Four spin-½ fermions in a box with a barrier, in one dimension

Four spin-½ fermions (ħ = m = 1) move in the continuum between hard walls at x = ±2, in the potential v(x) = 4χ[0.25, 0.75], where χ is 1 on its interval and 0 elsewhere. They have the softened dipolar repulsion w(r) = 2/(r² + 1)^(3/2). E is the lowest singlet, and E′ the lowest triplet.

Bounds, including those on w, one-particle levels and Onsager's cost, are rounded outwards (lower ones down, upper ones up). Tabulated gaps and the percentage recovered come from the printed numbers.

The lowest one-particle levels are:
orbital | free wavenumber | energy to first order in v | certified at least
1 | (1/4)π | 0.308 + 0.845 | 0.696
2 | (1/2)π | 1.234 + 0.500 | 1.786
3 | (3/4)π | 2.776 + 0.223 | 2.987
4 | π | 4.935 + 0.818 | 5.853
Dropping w gives E ≥ 2 × 0.696 + 2 × 1.786 = 4.964, and w ≥ w(4) ≥ 0.028 for each of six pairs raises that to 5.132.

Onsager: w is positive definite, so the four particles with countercharges 1, 1.1, 1 and 0.9 at −1.25, −0.5, 0.75 and 1.5 have energy ≥ 0, self-terms included. In place of their repulsion, v gains w(|x + 1.25|) + 1.1w(|x + 0.5|) + w(|x − 0.75|) + 0.9w(|x − 1.5|), at a cost of ½(4 + 1² + 1.1² + 1² + 0.9²)w(0) + 2w(0.75) + 1.1w(1.25) + 1.99w(2) + 0.9w(2.75) ≤ 11.033. The new levels give E ≥ 2 × 4.272 + 2 × 5.166 − 11.033 = 7.843, recovering 71% of w's effect (about 4.07).

A preliminary trial state gives E ≤ 9.04. Bazley's inequality w ≥ P[P(w + c)⁻¹P]⁻¹P − c holds for any projection P and shift c > 0. If P keeps the orbital products with energy under the cutoff 9.04 + 6c, all others stay at or above 9.04, and a finite matrix gives the bound. Projected singly, the pairs in the orbitals (1,1,2,2), even or odd under exchange, would trade means for harmonic means:
pair | number | ⟨w⟩ | 1/⟨1/(w + 0.15)⟩ − 0.15
(1,1) even | 1 | 1.306 | 0.975
(1,2) odd | 3 | 0.479 − 0.135 ≈ 0.344 | 0.236
(1,2) even | 1 | 0.479 + 0.135 ≈ 0.614 | 0.319
(2,2) even | 1 | 1.282 | 0.681
First order is about 4.964 + 1.306 + 3 × 0.344 + 0.614 + 1.282 ≈ 9.198. The cutoff 9.94 keeps seven singlets and gives 8.808. The best trial state's main configurations in the first eight orbitals have these uncertified weights.
orbitals | energy | in that matrix's lowest state | in the best trial state
(1,1,2,2) | 2 × 0.696 + 2 × 1.786 = 4.964 | 0.9702 | 0.9551
(1,2,2,3) | 0.696 + 2 × 1.786 + 2.987 = 7.255 | 0.0183 | 0.0292
(1,1,2,4) | 2 × 0.696 + 1.786 + 5.853 = 9.031 | 0.0032 | 0.0038
(1,1,2,3) | 2 × 0.696 + 1.786 + 2.987 = 6.165 | 0.0011 | 0.0028
(2,2,3,3) | 2 × 1.786 + 2 × 2.987 = 9.546 | 0.0048 | 0.0027
(1,1,3,3) | 2 × 0.696 + 2 × 2.987 = 7.366 | 0.0023 | 0.0017
(1,2,2,4) | 0.696 + 2 × 1.786 + 5.853 = 10.121 | left out | 0.0009
all others | – | 0.0001 | 0.0038

Rayleigh–Ritz gives upper bounds, and gaps are relative to w's effect, 4.07.
c | cutoff | states | lower | upper | gap | time
0.15 | 9.94 | 7 | 8.80 | 9.07 | 6.6% | 30 ms
0.7 | 13.24 | 17 | 8.973 | 9.046 | 1.8% | 30 ms
2 | 21.04 | 57 | 9.0255 | 9.0327 | 0.18% | 40 ms
5 | 39.04 | 259 | 9.03113 | 9.03164 | 0.013% | 80 ms
10 | 69.04 | 941 | 9.03125 | 9.03161 | 0.0088% | 0.47 s
At the fixed cutoff 39.04, c = 0.25 gives 9.03053, c = 2.5 gives 9.03102, c = 5 gives 9.03113 and c = 5.5 gives only the omitted states' 39.04 − 6 × 5.5 = 6.04. Altogether 9.03125 ≤ E ≤ 9.03161. Even without w, the enclosures of the orbital energies would leave a gap of 0.00040.

The same method encloses the other states.
state | bound without w | main orbitals and weight | lower | upper | minus E
lowest triplet | 6.165 | (1,1,2,3), 97% | 10.30177 | 10.30211 | [1.27016, 1.27086]
lowest quintet | 11.322 | (1,2,3,4), 99% | 14.73480 | 14.73529 | [5.70319, 5.70404]
The ratio of the quintet's excitation energy to the triplet's lies in [4.4876, 4.4909].

Other repulsions give:
w | E | E′ − E
0.2/(r² + 1)^(3/2) | [5.38711, 5.38751] | [1.20620, 1.20694]
0.5/(r² + 1)^(3/2) | [6.01194, 6.01234] | [1.21552, 1.21626]
1/(r² + 1)^(3/2) | [7.03605, 7.03644] | [1.23343, 1.23416]
3/(r² + 1)^(3/2) | [10.97005, 10.97045] | [1.29867, 1.29945]